Bound states of a network with three attractive vertices and four leads

The wires are AC, AD, EG, GI, HK, KM of length 1; AB, BE, BF, DF, EH, GJ, JL of length 2. Half-infinite leads start at C (two of them), F and G. A continuous ψ has the energy ∫ψ′² + Σαψ(vertex)², with α = −1/2 at A, D and J; α = 0 at C, F, G, I and M; α = 1 at E, K and L; α = 2 at B and H. Count the levels λ = −κ² below the continuum, and bound them.

Bounds on λ and κ are rounded outwards (lower ones down, upper ones up), and for the supersolution κ coth κℓ is rounded down and κ/sinh κℓ up. Percentages and factors come from the printed bounds, and are rounded up.

For given vertex values, named after the vertices, the least energy is approached with ψ linear on the wires and nearly constant on the leads:

2A² + 7B²/2 + C² + D² + 3E² + F² + 5G²/2 + 7H²/2 + I² + J²/2 + 3K² + 3L²/2 + M² − AB − 2AC − 2AD − BE − BF − DF − 2EG − EH − 2GI − GJ − 2HK − JL − 2KM
= (C − A)² + (I − G)² + (3/2)(L − J/3)² + (1/3)(J − 3G/2)² + (3/4)(G − 4E/3)² + (M − K)² + 2(K − H/2)² + 3(H − E/6)² + (19/12)(E − 6B/19)² + (A − B/2 − D)² + (235/76)(B − 38D/235 − 38F/235)² − (19/235)(D + 273F/38)² + (387/76)F².

With one negative square, there is exactly one negative level.

Cutting every wire at its midpoint lowers all levels, and forcing ψ = 0 at a vertex's neighbours raises the lowest. Either way, each attractive vertex is left at the centre of a star, whose κ solves one equation.

vertex | cut star | pinned star
A | κ[2 tanh(κ/2) + tanh(κ)] = 1/2, κ ≤ 0.514 | unbound: Σ1/ℓ = 5/2 ≥ 1/2
D | κ[tanh(κ/2) + tanh(κ)] = 1/2, κ ≤ 0.602 | unbound: Σ1/ℓ = 3/2 ≥ 1/2
J | κ[2 tanh(κ)] = 1/2, κ ≤ 0.522 | unbound: Σ1/ℓ = 1 ≥ 1/2

So λ₁ ≥ −0.363. No pinned star binds, though the network does.

For given vertex values, the least energy plus κ²∫ψ² is a quadratic form. Its matrix Q has the diagonal α + κ×(leads) + Σκ coth κℓ and the off-diagonals −κ/sinh κℓ. At κ = 0.2, (κ coth κℓ, κ/sinh κℓ) is (1.013, 0.994) for ℓ = 1; (0.526, 0.487) for ℓ = 2. Rounded down and applied to (17, 4, 12, 21, 2, 10, 2, 1, 2, 3, 1, 1, 1), Q gives

A: 2.052×17 − 0.487×4 − 0.994×(12 + 21) = 0.134
B: 3.578×4 − 0.487×(17 + 2 + 10) = 0.189
C: 1.413×12 − 0.994×17 = 0.058
D: 1.039×21 − 0.994×17 − 0.487×10 = 0.051
E: 3.065×2 − 0.487×(4 + 1) − 0.994×2 = 1.707
F: 1.252×10 − 0.487×(4 + 21) = 0.345
G: 2.752×2 − 0.994×(2 + 2) − 0.487×3 = 0.067
H: 3.539×1 − 0.487×2 − 0.994×1 = 1.571
I: 1.013×2 − 0.994×2 = 0.038
J: 0.552×3 − 0.487×(2 + 1) = 0.195
K: 3.026×1 − 0.994×(1 + 1) = 1.038
L: 1.526×1 − 0.487×3 = 0.065
M: 1.013×1 − 0.994×1 = 0.019

Such a positive vector with no negative row (a supersolution) makes Q positive semidefinite, so λ₁ ≥ −0.04. In general Q has one negative pivot for each level below −κ². Take the pivots from A to M.

At κ = 0.188 they are 2.05, 3.45, 0.889, 0.256, 2.98, 0.0091, 2.00, 3.29, 0.508, 0.304, 2.71, 0.737, 0.646, and at 0.187 the negative one is F's −0.00045, so −0.03535 ≤ λ₁ ≤ −0.03496.

Against that upper bound, κ² of the deepest cut star overstates the binding energy by at most a factor of 11, and the supersolution, with κ set just above the numerical ground state's, overstates it by at most 15%.

With R the inverse of the zero-energy form's matrix, changing one α by −1/Rᵥᵥ makes that form singular, and a level passes through zero.

vertex | α | Rᵥᵥ | the count becomes
A | −1/2 | −686/387 | 0 for α ≥ 22/343 ≈ 0.0641
B | 2 | 76/387 | 2 for α < −235/76 ≈ −3.09
C | 0 | −299/387 | 0 for α ≥ 387/299 ≈ 1.29
D | −1/2 | −96/43 | 0 for α ≥ −5/96 ≈ −0.0521
E | 1 | 28/43 | 2 for α < −15/28 ≈ −0.536
F | 0 | 76/387 | 2 for α < −387/76 ≈ −5.09
G | 0 | 964/387 | 2 for α < −387/964 ≈ −0.401
H | 2 | 136/387 | 2 for α < −115/136 ≈ −0.846
I | 0 | 3.491 | 2 for α < about −0.286
J | −1/2 | 370/43 | 2 for α < −114/185 ≈ −0.616
K | 1 | 455/774 | 2 for α < −319/455 ≈ −0.701
L | 1 | 628/387 | 2 for α < 241/628 ≈ 0.384
M | 0 | 1.588 | 2 for α < about −0.630